Casimir inequalities for the spin-½ Heisenberg bond-alternating diamond chain

Each cell n ∈ ℤ has spins aₙ, bₙ and cₙ of length ½ (ħ = 1), and

H = Σₙ [4 (aₙ·bₙ + aₙ·cₙ) + 3 (bₙ·aₙ₊₁ + cₙ·aₙ₊₁) − 8 bₙ·cₙ].

Bound the ground-state energy per cell, e, in exact rationals by adding angular momenta.

Bounds and percentage ranges are rounded outwards (lower ends down, upper ends up), but a fraction's decimal after ≈ is rounded to the nearest. The gap and percentages come from the printed bounds.

Averaged over n, let x = ⟨aₙ·bₙ + aₙ·cₙ⟩/2, y = ⟨bₙ·aₙ₊₁ + cₙ·aₙ₊₁⟩/2 and z = ⟨bₙ·cₙ⟩, so that e = 8x + 6y − 8z. A block here is two groups of spins, with one coupling inside each and one between them. The pairs in a group of total length A add up to [A(A + 1) − Σs(s + 1)]/2, and groups of lengths A ≥ B have a scalar product in [−B(A + 1), AB]. A block's lowest level, averaged over its images under the lattice's symmetries, is a linear inequality on the means, and a linear program combines these.

Single bonds give x ≥ −3/4, y ≥ −3/4 and z ≤ 1/4, so e ≥ −6 − 9/2 − 2 = −25/2 = −12.5.

Blocks of three spins:
- a₁·(b₁ + c₁) ≥ −½×(1 + 1), so x ≥ −1/2 (the last optimum had −3/4).
- a₂·(b₁ + c₁) ≥ −½×(1 + 1), so y ≥ −1/2 (was −3/4).
Then e = 8x + 6y − 8z ≥ −4 − 3 − 2 = −9. An optimal point is x = −1/2, y = −1/2, z = 1/4.

Blocks of four spins:
- a₂·(b₁ + c₁ + b₂) ≥ −½×(3/2 + 1), so x + 2y ≥ −5/4 (was −3/2).
- a₂·(c₁ + b₂ + c₂) ≥ −½×(3/2 + 1), so 2x + y ≥ −5/4 (was −3/2).
Then e = (4/3)(x + 2y) + (10/3)(2x + y) − 8z ≥ −5/3 − 25/6 − 2 = −47/6 ≈ −7.8333. An optimal point is x = −5/12, y = −5/12, z = 1/4.

Blocks of five spins:
- a₂·(b₁ + c₁ + b₂ + c₂) ≥ −½×(2 + 1), so x + y ≥ −3/4 (was −5/6).
Then e = 4(x + y) + 2(2x + y) − 8z ≥ −3 − 5/2 − 2 = −15/2 = −7.5. An optimal point is x = −1/2, y = −1/4, z = 1/4. Such blocks of six gain nothing in x, y and z alone.

All two-group blocks of up to six among seven consecutive spins (ordered a₁, b₁, c₁, a₂, …), with 11 unknowns, stay at −15/2.

From above, take products of blocks in which two groups at full length are coupled to their least total spin. The projection theorem gives the moments, and a bond between blocks has their product. Periods of 1, 2 and 3 cells were searched.
- Single spins, repeated every cell: point a₁ up and b₁, c₁ down. Then x = −1/4, y = −1/4 and z = 1/4, so e ≤ −11/2 = −5.5.
- Pairs: nothing lower was found.
- Up to five spins, repeated every cell: couple b₁ + c₁ (spin 1) with a₁ to total spin ½, pointing up, so that, for example, ⟨a₁·b₁⟩ = −1/2, ⟨bᶻ₁⟩ = 1/3 and ⟨aᶻ₁⟩ = −1/6. Then x = −1/2, y = −1/18 and z = 1/4, so e ≤ −19/3 ≈ −6.3333.

Numerically, locally translation-invariant density matrices on 11 spins certify e ≥ −7.1455 (0.9 s for the best cluster tried), and a matrix-product state of bond dimension 32 certifies e ≤ −7.1394 (0.7 s). The gap between the rational bounds −15/2 and −19/3 is 1.17, about 16% of |e| ≈ 7.1394. By the numerical bounds, the rational lower bound's own error is 30 to 31% of that gap.

The matrix-product state has x = −0.410, y = −0.310 and z = 0.250 (uncertified). Its excess over −15/2 is the sum of each inequality's slack times its multiplier:

inequality | slack | multiplier | product
x + y ≥ −3/4 | 0.030 | 4 | 0.120
2x + y ≥ −5/4 | 0.120 | 2 | 0.240
z ≤ 1/4 | 0.000 | 8 | 0.000

These products, from the rounded means, add up to 0.360.